Order of two Bloch levels at Γ in a hexagonal lattice with space group P6₃22

A particle in the infinite continuum has H = −∇² + V, with

V = 0.4 C₁ − 0.4 C₂ − 0.3 C₃
C₁ = cos x + cos y + cos(x − y)
C₂ = [sin x − sin y − sin(x − y)] sin z
C₃ = [sin(2x − y) − sin(x − 2y) − sin(x + y)] cos z

The coordinates are the phases bᵢ·r of the cell's reciprocal basis, so ∇² = ∂x² + ∂x∂y + ∂y² + 0.25∂z², with energies in units of ħ²b₁²/2m. Reciprocal vectors G = (h, j, l) have integer entries, and |G|² = h² + hj + j² + 0.25l².

At Bloch vector k = (0, 0, 0), sector A is odd under (x, y, z) → (−x, −x + y, −z) and (x − y, x, z + π). Sector B is even under (y, x, −z), and odd under (−x + y, y, −z + π). Bound their lowest levels, E_A and E_B, and Δ = E_B − E_A.

Bounds are rounded outwards (lower ones down, upper ones up), and each term in a sum's upper bound is rounded up. Percentages, and bounds on Δ for this V, come from the printed numbers.

Term by term V ≥ −(0.4×3 + 0.4×3 + 0.3×3) = −3.3, and subdividing the cell proves V ≥ v = −1.64.

Sector A has symmetrized waves of kinetic energy 0.25, 1, 1.25, …, of which five are needed.

function | kinetic energy t | mean square
f₁ = sin z | 0.25 | 1/2
f₂ = sin x − sin y − sin(x − y) | 1 | 3/2
f₃ = [cos x + cos y + cos(x − y)] sin z | 1.25 | 3/4
f₄ = [sin x − sin y − sin(x − y)] cos 2z | 2 | 3/4
f₅ = [sin(2x − y) − sin(x − 2y) − sin(x + y)] sin 2z | 4 | 3/4

C₁f₁ = f₃
C₂f₁ = (1/2) f₂ − (1/2) f₄
C₃f₁ = (1/2) f₅
Vf₁ = −0.2 f₂ + 0.4 f₃ + 0.2 f₄ − 0.15 f₅

So f₁ has energy θ = 0.25, and squared couplings (after normalization) w₂ = 0.2²×3 = 0.12, w₃ = 0.4²×(3/2) = 0.24, w₄ = 0.2²×(3/2) = 0.06 and w₅ = 0.15²×(3/2) = 0.03375. W = V − v is nonnegative with mean 1.64 in f₁, so Cauchy–Schwarz gives W ≥ |Wf₁⟩⟨Wf₁|/⟨f₁, Wf₁⟩ (Aronszajn). This rank-one term lifts the lowest level of −∇² + v from −1.39 to at least E, for any E between that and the next level, −0.64, at which Σ w/(t + v − E) ≤ 1.64²/(E + 1.39) − 1.64. At E = −0.72 the left side is 0.12/0.08 + 0.24/0.33 + 0.06/1.08 + 0.03375/3.08 ≤ 1.500 + 0.728 + 0.056 + 0.011 = 2.295 and the right is at least 2.374, so E_A ≥ −0.72. V averages 0.4 in f₃, so f₁ + u f₃ has energy (0.25 + 1.2 u + 2.475 u²)/(1 + 1.5 u²), and u = −0.26 gives E_A ≤ 0.10.

Sector B starts at t = 0.25, 1.25, 2, …, of which five are needed.

function | t | mean square
g₁ = cos z | 0.25 | 1/2
g₂ = [cos x + cos y + cos(x − y)] cos z | 1.25 | 3/4
g₃ = [sin x − sin y − sin(x − y)] sin 2z | 2 | 3/4
g₄ = sin(2x − y) − sin(x − 2y) − sin(x + y) | 3 | 3/2
g₅ = [sin(2x − y) − sin(x − 2y) − sin(x + y)] cos 2z | 4 | 3/4

C₁g₁ = g₂
C₂g₁ = (1/2) g₃
C₃g₁ = (1/2) g₄ + (1/2) g₅
Vg₁ = 0.4 g₂ − 0.2 g₃ − 0.15 g₄ − 0.15 g₅

Here θ = 0.25, and w₂ = 0.4²×(3/2) = 0.24, w₃ = 0.2²×(3/2) = 0.06, w₄ = 0.15²×3 = 0.0675 and w₅ = 0.15²×(3/2) = 0.03375. Now W has mean 1.64, and E = −0.56 lies between −1.39 and −0.39. The sum is 0.24/0.17 + 0.06/0.92 + 0.0675/1.92 + 0.03375/2.92 ≤ 1.412 + 0.066 + 0.036 + 0.012 = 1.526, against 1.64²/0.83 − 1.64 ≥ 1.6, so E_B ≥ −0.56. V averages 0.4 in g₂, so g₁ + u g₂ has energy (0.25 + 1.2 u + 2.475 u²)/(1 + 1.5 u²), and u = −0.26 gives E_B ≤ 0.10.

So far −0.66 ≤ Δ ≤ 0.82, which leaves the order open. Now let P project on a sector's n functions of least kinetic energy, listed above or not. Ritz's upper bound ignores the rest. Schur's lower bound keeps the couplings to them, but lowers V to −1.64 among them. Aronszajn's lowers W = V + 1.64 ≥ 0 to WP(PWP)⁻¹PW, and also bounds the second level, which Temple's inequality needs.

sector | n | Ritz (upper) | Schur | Aronszajn | Temple | (upper − best lower)/splitting | time
A | 1 | 0.25 | −0.87 | −0.72 | no bound | 437% | 4 ms
A | 3 | −0.14 | −0.31 | −0.28 | −0.47 | 63% | 3 ms
A | 7 | −0.205 | −0.228 | −0.226 | −0.271 | 9.5% | 3 ms
A | 17 | −0.2186 | −0.2199 | −0.2198 | −0.2260 | 0.54% | 3 ms
A | 41 | −0.2195888 | −0.2195938 | −0.2195938 | −0.2196520 | 0.0023% | 5 ms
A | 91 | −0.21959321 | −0.21959322 | −0.21959322 | −0.21959329 | 4.5×10⁻⁶% | 15 ms
B | 1 | 0.25 | −0.68 | −0.56 | no bound | 365% | 2 ms
B | 3 | 0.041 | −0.039 | −0.032 | −0.189 | 33% | 2 ms
B | 7 | 0.013 | −0.003 | −0.003 | −0.020 | 7.2% | 2 ms
B | 16 | 0.00318 | 0.00246 | 0.00247 | −0.00021 | 0.32% | 4 ms
B | 36 | 0.0026135 | 0.0026077 | 0.0026077 | 0.0025605 | 0.0026% | 6 ms
B | 85 | 0.00260841 | 0.00260839 | 0.00260839 | 0.00260821 | 9.0×10⁻⁶% | 13 ms

Hence 0.22220160 ≤ Δ ≤ 0.22220163, and A is lower. Among all the levels at this k (uncertified), E_A is band 2 and E_B is band 3.

First-order perturbation theory gives Δ = 0, missing the splitting. Second order gives 0.25 − 0.12/0.75 − 0.24/1 − 0.06/1.75 − 0.03375/3.75 ≈ −0.193 for A, which is provably too high, by about 12% of |Δ|. For B it gives 0.25 − 0.24/1 − 0.06/1.75 − 0.0675/2.75 − 0.03375/3.75 ≈ −0.058, which is provably too low, by about 27% of |Δ|.

With λV in place of V, the two unrounded second-order sums predict Δ ≈ 0.13545 λ².

λ | predicted | certified Δ
−1 | 0.135 | [0.00849, 0.00850]
0.25 | 0.00847 | [0.0116, 0.0117]
0.5 | 0.0339 | [0.0553, 0.0554]
1 | 0.135 | [0.222, 0.223]
2 | 0.542 | [0.605, 0.606]
4 | 2.17 | [1.14, 1.15]